Covering a molecule with small reduced density matrices: 10 electrons in 8 orbitals of the molecule C=C1C=CO1 with its C3–C4 bond stretched to 2.10 Å

The molecule C₄H₄O (SMILES C=C1C=CO1, with its heavy atoms numbered from the left), with its C3–C4 bond stretched from 1.34 to 2.10 Å. Bond lengths in Å: C1–C2 1.34; C3–H8 1.08. We keep 10 electrons in 8 localized RHF/6-31G orbitals, and freeze the other 26. Filled in the mean field: 1 = sp(O), 2 = σ(C3–H8), 3 = σ(C3–C4), 4 = sp(C3), 5 = π(C1–C2). Empty: 6 = σ*(C3–C4), 7 = π*(C1–C2), 8 = σ*(C3–H8).

H = Σ h_pq E_pq + ½ Σ (pq|rs)(E_pq E_rs − δ_qr E_ps), where E_pq = a_p†a_q + b_p†b_q, and a and b annihilate up and down electrons. Our bounds are for this finite model, defined by these rounded integrals, with h_pq = h_qp, (pq|rs) = (qp|rs) = (rs|pq) and all others zero. Repulsion integrals under 12 were replaced by their mean field. All energies are in millihartree.
h11 = −3484, h22 = −3551, h33 = −3238, h44 = −3286, h55 = −2654, h66 = −3252, h77 = −2501, h88 = −2626, h12 = −1, h13 = 59, h14 = −1, h15 = 10, h16 = 16, h17 = 12, h18 = 12, h23 = −29, h24 = −119, h25 = −27, h26 = −52, h27 = −8, h28 = −352, h34 = −65, h35 = −76, h36 = −157, h37 = 1, h45 = 89, h46 = −68, h47 = 110, h48 = −55, h56 = −70, h57 = 358, h58 = −22, h67 = 32, h68 = −45, h78 = 50
(11|11) = 908, (11|22) = 171, (11|33) = 268, (11|44) = 200, (11|55) = 246, (11|66) = 219, (11|77) = 271, (11|88) = 171, (22|22) = 690, (22|33) = 275, (22|44) = 422, (22|55) = 219, (22|66) = 476, (22|77) = 245, (22|88) = 641, (33|33) = 612, (33|44) = 302, (33|55) = 204, (33|66) = 391, (33|77) = 223, (33|88) = 268, (44|44) = 591, (44|55) = 237, (44|66) = 495, (44|77) = 277, (44|88) = 428, (55|55) = 447, (55|66) = 241, (55|77) = 451, (55|88) = 215, (66|66) = 571, (66|77) = 275, (66|88) = 467, (77|77) = 483, (77|88) = 242, (88|88) = 645
(24|24) = 24, (26|26) = 41, (28|28) = 158, (36|36) = 82, (46|46) = 52, (47|47) = 32, (48|48) = 27, (57|57) = 131, (68|68) = 29
(11|16) = −16, (11|17) = −12, (11|18) = −12, (11|28) = 20, (11|36) = −28, (11|47) = 19, (11|57) = −45, (22|24) = 20, (22|27) = 41, (22|35) = 12, (22|36) = 81, (22|45) = −12, (22|47) = −44, (22|48) = 34, (22|56) = 22, (22|57) = −41, (22|58) = 18, (33|26) = 26, (33|28) = 39, (33|34) = 12, (33|36) = −102, (33|37) = 24, (33|46) = 34, (33|47) = −17, (33|57) = −44, (33|68) = 14, (44|24) = 27, (44|28) = 102, (44|35) = 15, (44|36) = 78, (44|47) = −85, (44|56) = 23, (44|57) = −48, (44|78) = 14, (55|24) = −12, (55|27) = −16, (55|28) = 25, (55|36) = 15, (55|37) = −12, (55|47) = 43, (55|56) = −18, (55|58) = −14, (66|24) = 20, (66|27) = 19, (66|28) = 114, (66|35) = 15, (66|36) = 68, (66|45) = −12, (66|46) = 13, (66|47) = −58, (66|56) = 27, (66|57) = −51, (66|78) = 18, (77|24) = −12, (77|27) = −17, (77|28) = 36, (77|36) = 21, (77|37) = −12, (77|45) = −12, (77|47) = 40, (77|48) = −13, (77|56) = −17, (77|57) = −27, (77|58) = −12, (88|24) = 16, (88|27) = 36, (88|28) = −14, (88|35) = 12, (88|36) = 79, (88|47) = −48, (88|48) = 27, (88|56) = 21, (88|57) = −40, (88|58) = 19
(23|26) = 14, (24|28) = 12, (24|48) = 20, (26|46) = 25, (26|68) = 31, (28|36) = 27, (28|47) = −19, (28|78) = 16, (34|46) = 19, (36|47) = −16, (45|57) = 27, (46|68) = 18, (57|67) = −12

We want to raise a lower bound on the energy E of the lowest singlet by treating small clusters of orbitals exactly. Which clusters should they be, and how much does it matter that they agree where they overlap? The variational 2-RDM (two-electron reduced density matrix) lower bound, or bootstrap, is a semidefinite program. Its unknowns are the one- and two-body moments (expectation values), and it minimizes ⟨H⟩ under conditions that the true state meets. The moments that it finds, the minimizer, need not be those of any state. They can be taken real, and averaged over spin rotations. We start with the sum rules ⟨N⟩ = 10, ⟨E_pq N⟩ = 10⟨E_pq⟩ and ⟨S²⟩ = 0, and with ⟨O†O⟩ ≥ 0 for every O that removes two electrons (the P condition), adds two (Q) or moves one (G). At each step we try several further conditions, and keep the cheapest that gains at least three quarters as much as the best.

For orbital 1, say, α1 = a1†a1, β1 = b1†b1, α1′ = 1 − α1, n1 = E11, m1 = 2 − n1, S1 is its spin, and z1, s1 and d1 project on zero, single and double occupation. A configuration lists the number of electrons in each orbital. The upper bound comes from a truncated configuration-interaction (CI) trial state, here multireference CISD (up to two electrons moved from 22222000 or 22220020), at −19104.405. Its main configurations, with their weights rounded down, are 22222000 94.1%, 22220020 3.1%, 22202200 0.75%, 20222002 0.70%, 22022200 0.45%, 22122100 0.11%. We build several such states with the help of full CI, which is affordable here, and pick one with a small error. Full CI also guides the search, by showing how much is left to gain. Numbers are computed in floating point unless they are called proved. Proved bounds are rounded outwards. Unproved energies and gains can be off by 1 in their last digit, as we round them so that they add up. Working uses the printed numbers, an expectation value given without working uses the unrounded moments, and a 0 may be a small number rounded.

Step 1. P, Q and G give −19112.138, which leaves a gap of 7.733. We show a few of the moments, rounded, in units of 10⁻⁴. We mostly pick ones that differ a lot from the trial state's, or that a test below depends on.
moment | meaning | trial state | minimizer
m2m4 | holes in σ(C3–H8) times holes in sp(C3) | 11 | 212
m2n8 | holes in σ(C3–H8) times electrons in σ*(C3–H8) | 305 | 433
m4n7 | holes in sp(C3) times electrons in π*(C1–C2) | 52 | 457
m5n6 | holes in π(C1–C2) times electrons in σ*(C3–C4) | 23 | 426
n6n7 | electrons in σ*(C3–C4) times electrons in π*(C1–C2) | 29 | 490
E74 | an electron from sp(C3) to π*(C1–C2) | 52 | 303
E82² | a pair from σ(C3–H8) to σ*(C3–H8) | −1680 | −1931
Against the trial state, the minimizer changes the terms of H that move no electrons by +16.47. Among the others, it saves most on moving a pair from σ(C3–H8) to σ*(C3–H8) (−3.96), then an electron from sp(C3) to π*(C1–C2) (−2.36), then a pair from σ(C3–C4) to σ*(C3–C4) (−2.18).
With K = n6 + n7 + n8 electrons excited, ⟨K(K − 1)⟩/⟨K⟩ would be 1 for double excitations alone. It is 1.04 in the trial state and 2.14 in the minimizer, whose excitations come in larger bunches.

Erdahl's T1 condition is ⟨O†O + OO†⟩ ≥ 0 for any sum O of products of three annihilators. The three-body terms cancel. T2 is like T1, but for products of a creator followed by two annihilators. The negative eigenvalues of the whole T1 matrix, over spin orbitals, add up to −1948 in those units, with most weight on products of the orbitals 278 (9%), 268 (9%), 248 (7%) and 457 (6%). Those of T2 add up to −10941, led by 4†28 (3%), 6†28 (2%), 7†57 (2%) and 6†57 (2%).

To find the numbered tests, we scan thousands of simple inequalities at the minimizer, and pick a few that it breaks, favouring short ones with a large estimated gain.

(1) This tests the amplitude for moving a pair from σ(C3–H8) to sp(C3) with the T2 operators u = a4†a2a8, v = b2†b4a8 and w = β7a2, writing (u,v) for ⟨u†v + vu†⟩.
(u,u) = ⟨α2α4′α8 + α2′α4α8′⟩ = ⟨½ m2 − ¼ m2m4 − ¼ m2n8 + ¼ m4n8 − ⅓ S2·S4 + ⅓ S2·S8 − ⅓ S4·S8⟩ = ½(228) − ¼(212) − ¼(433) + ¼(208) − ⅓(8) + ⅓(−7) − ⅓(−14) ≈ 4.4
(v,v) = ⟨β2′β4α8 + β2β4′α8′⟩ = ⟨½ m4 − ¼ m2m4 + ¼ m2n8 − ¼ m4n8 − ⅓ S2·S4 + ⅓ S2·S8 − ⅓ S4·S8⟩ = ½(387) − ¼(212) + ¼(433) − ¼(208) − ⅓(8) + ⅓(−7) − ⅓(−14) ≈ 196
(w,w) = ⟨α2β7 + α2′β7⟩ = ⟨½ n7⟩ = ½(786) = 393
(u,v) = ⟨a4†b4†b2a2⟩ = ⟨½ E42²⟩ = ½(116) = 58
(u,w) = ⟨−a8†a4β7⟩ = ⟨−⅓ E84n7 − ⅙ E74E87⟩ = −⅓(297) − ⅙(−127) ≈ −78
(v,w) = 0
For O = 7u − 2v + w, (O,O) = 49(4.4) + 4(196) + 393 − 28(58) + 14(−78) − 4(0) ≈ −1323, which is impossible. The trial state gives 587.

We can ask that a few orbitals have a positive reduced density matrix, with only the electron numbers and spins that the other orbitals can complete. Its higher moments are new unknowns, shared with any other condition on those orbitals.
A condition's cost is its number of Lagrange multipliers: one for an equation or inequality, and r(r + 1)/2 for each spin block with r rows, which makes 6304 for P, Q and G. Its least eigenvalue is that of its matrix at the current minimizer, in the moments' units, with a row for each distinct product of operators. Its gain is the rise in the bound when we add it and solve again. A density matrix has a row for each allowed state. Higher moments are chosen to make the least eigenvalue as large as possible, even where kept conditions share them.
We rank the small sets of orbitals by an estimate of their gain, and try the leading ones and a few others. Once we have kept two sets of four orbitals, we rank only sets of three, and try a set of four only if a test points to it or it was a runner-up in the last step.
condition | cost | least eigenvalue | gain
density matrix of {2,4,6} | 105 | −5.8 | 0.809
density matrix of {2,4,8} | 105 | −4.1 | 1.710
density matrix of {2,6,8} | 105 | −2.3 | 1.232
density matrix of {5,6,8} | 105 | −0.36 | 0.002
density matrix of {2,4,6,8} | 902 | −1.8 | 3.009
density matrix of {2,4,7,8} | 902 | −1.8 | 3.260
We keep the density matrix of {2,4,7,8}, and the gap falls to 4.473.

T2′ extends T2 by letting each of its two squares add its own single annihilators, on any of the same orbitals, to O. Braces limit O to some orbitals. Doublet or quartet limits O to that spin. An independent density matrix keeps its higher moments to itself, which matters only if it has two or more orbitals in common with another. Three-positivity is ⟨O†O⟩ ≥ 0 for every O with terms of degree one and three, with the three-body moments as new unknowns.
How much of that density matrix was needed? Each of these follows from it, and is tried in its place.
condition | cost | least eigenvalue | gain | part of its gain
T1 on {2,4,7,8} | 220 | −36 | 1.014 | 31%
quartet T2 on {2,4,7,8} | 300 | −42 | 1.572 | 48%
density matrices of {2,4,7}, {2,4,8}, {2,7,8} and {4,7,8} | 420 | −5.1 | 2.358 | 72%
independent density matrices of {2,4,7}, {2,4,8}, {2,7,8} and {4,7,8} | 420 | – | 2.189 | 67%
T2′ on {2,4,7,8} | 2928 | −81 | 2.674 | 82%
T1 on {2,4,7,8} plus T2′ on {2,4,7,8} | 3148 | – | 2.678 | 82%
three-positivity on {2,4,7,8} | 5732 | −82 | 3.149 | 97%

Step 2.
moment | meaning | trial state | minimizer
m2n6 | holes in σ(C3–H8) times electrons in σ*(C3–C4) | 45 | 168
m2n8 | holes in σ(C3–H8) times electrons in σ*(C3–H8) | 305 | 353
m5n6 | holes in π(C1–C2) times electrons in σ*(C3–C4) | 23 | 394
n6n7 | electrons in σ*(C3–C4) times electrons in π*(C1–C2) | 29 | 474
E63² | a pair from σ(C3–C4) to σ*(C3–C4) | −1349 | −1601
⟨K(K − 1)⟩/⟨K⟩ is 1.78, against 1.04 in the trial state.

(2) An odd number of electrons in σ(C3–H8), σ*(C3–C4) and σ*(C3–H8) leaves a net spin. With Y = m2 − n6 − n8 + 1 and T = S2 + S6 + S8, Y + 2Tz is odd, so its square is at least 1, and averaging over rotations gives 3Y² + 4T² ≥ 3.
⟨Y²⟩ = ⟨1 + 3 m2 − n6 − n8 + 2 z2 + 2 d6 + 2 d8 − 2 m2n6 − 2 m2n8 + 2 n6n8⟩ = 10000 + 3(208) − 490 − 200 + 2(90) + 2(197) + 2(85) − 2(168) − 2(353) + 2(104) = 9844
⟨T²⟩ = ⟨¾ s2 + ¾ s6 + ¾ s8 + 2 S2·S6 + 2 S2·S8 + 2 S6·S8⟩ = ¾(27) + ¾(95) + ¾(29) + 2(0) + 2(−12) + 2(−3) ≈ 83
⟨3Y² + 4T² − 3⟩ = 3(9844) + 4(83) − 30000 = −136, which is impossible. The trial state gives 12.4.

(3) This tests the amplitude for moving a pair from π(C1–C2) to π*(C1–C2) with the T2 operators u = b6†a5a7, v = b7†a5a6 and w = b5†a6a7.
(u,u) = ⟨α5β6′α7 + α5′β6α7′⟩ = ⟨½ n7 + ¼ m5n6 − ¼ m5n7 − ¼ n6n7 + ⅓ S5·S6 + ⅓ S5·S7 + ⅓ S6·S7⟩ = 0
(v,v) = ⟨α5α6β7′ + α5′α6′β7⟩ = ⟨½ n6 − ¼ m5n6 + ¼ m5n7 − ¼ n6n7 + ⅓ S5·S6 + ⅓ S5·S7 + ⅓ S6·S7⟩ = 358
(w,w) = ⟨β5′α6α7 + β5α6′α7′⟩ = ⟨1 − ½ m5 − ½ n6 − ½ n7 + ¼ m5n6 + ¼ m5n7 + ¼ n6n7 + ⅓ S5·S6 + ⅓ S5·S7 + ⅓ S6·S7⟩ = 9572
(u,v) = ⟨−a7†b7†b6a6⟩ = ⟨−½ E76²⟩ = −38
(u,w) = ⟨−a6†b6†b5a5⟩ = ⟨−½ E65²⟩ = −28
(v,w) = ⟨a7†b7†b5a5⟩ = ⟨½ E75²⟩ = −1780
For O = 7u + 5v + w, (O,O) = 49(0) + 25(358) + 9572 + 70(−38) + 14(−28) + 10(−1780) = −2330, which is impossible. The trial state gives 2885.

condition | cost | least eigenvalue | gain if independent | gain
density matrix of {1,6,8} | 105 | 0 | – | 0.000
density matrix of {2,6,8} | 105 | −0.92 | 0.167 | 0.239
density matrix of {4,5,7} | 105 | −5.8 | 0.614 | 0.647
density matrix of {4,6,7} | 105 | −2.2 | 0.191 | 0.228
density matrix of {5,6,7} | 105 | −8.2 | – | 0.690
density matrix of {2,4,6,8} | 902 | −0.64 | 0.639 | 0.757
density matrix of {3,5,6,7} | 902 | −2.5 | – | 1.105
density matrix of {4,5,6,7} | 902 | −2.9 | 1.356 | 1.390
We keep the density matrix of {4,5,6,7}, and the gap falls to 3.083.

Step 3.
moment | meaning | trial state | minimizer
n6 | electrons in σ*(C3–C4) | 318 | 416
m2n6 | holes in σ(C3–H8) times electrons in σ*(C3–C4) | 45 | 168
m2n8 | holes in σ(C3–H8) times electrons in σ*(C3–H8) | 305 | 351
E63² | a pair from σ(C3–C4) to σ*(C3–C4) | −1349 | −1536
E82² | a pair from σ(C3–H8) to σ*(C3–H8) | −1680 | −1775
⟨K(K − 1)⟩/⟨K⟩ is 1.32, against 1.04 in the trial state.

The negative eigenvalues of T1 add up to −650, led by 268 (15%), 578 (9%), 357 (8%) and 457 (7%). Those of T2 add up to −2858, led by 6†28 (3%), 2†57 (3%), 2†26 (3%) and 3†28 (3%).

(4) An odd number of electrons in σ(C3–H8), σ*(C3–C4) and σ*(C3–H8) leaves a net spin. With Y = m2 − n6 − n8 + 1 and T = S2 − S6 + S8, Y + 2Tz is odd, so 3Y² + 4T² ≥ 3.
⟨Y²⟩ = ⟨1 + 3 m2 − n6 − n8 + 2 z2 + 2 d6 + 2 d8 − 2 m2n6 − 2 m2n8 + 2 n6n8⟩ = 10000 + 3(208) − 416 − 200 + 2(90) + 2(181) + 2(86) − 2(168) − 2(351) + 2(105) = 9894
⟨T²⟩ = ⟨¾ s2 + ¾ s6 + ¾ s8 − 2 S2·S6 + 2 S2·S8 − 2 S6·S8⟩ = ¾(28) + ¾(55) + ¾(28) − 2(3) + 2(−12) − 2(−2) ≈ 57
⟨3Y² + 4T² − 3⟩ = 3(9894) + 4(57) − 30000 = −90, which is impossible. The trial state gives 15.2.

condition | cost | least eigenvalue | gain if independent | gain
density matrix of {2,4,6} | 105 | −0.98 | 0.038 | 0.045
density matrix of {2,5,8} | 105 | −0.65 | 0.022 | 0.026
density matrix of {2,6,8} | 105 | −1.1 | 0.153 | 0.199
density matrix of {3,5,8} | 105 | −0.04 | – | 0.000
We keep the density matrix of {2,6,8}, and the gap falls to 2.884.

In one more step we solve with 4 conditions, but the one that we would keep narrows the gap by only 3%. We stop without it.

These three additions cost 1909. Leaving out each addition in turn would lose 2.288, 1.350 and 0.199. For comparison, P, Q and G would leave 2.817 with all of T1 at a cost of 15792, or 0.937 with all of T2′ at a cost of 164856.

For the conditions that we kept, the Lagrange multipliers write H as a constant plus terms with nonnegative expectation values (a sum-of-squares certificate, too long to print). Rounding them and the trial state, checking in exact arithmetic and rounding the result outwards proves −19107.290 ≤ E ≤ −19104.404.
Evaluating the certificate in the trial state shows where the remaining gap is, rounded so as to add up: 0.140 in P, 0.589 in Q, 1.289 in G, 0.360 in the density matrix of {2,4,7,8}, 0.347 in the density matrix of {4,5,6,7} and 0.159 in the density matrix of {2,6,8}. Full CI gives −19105.234, so 0.829 of the gap is the trial state's own error.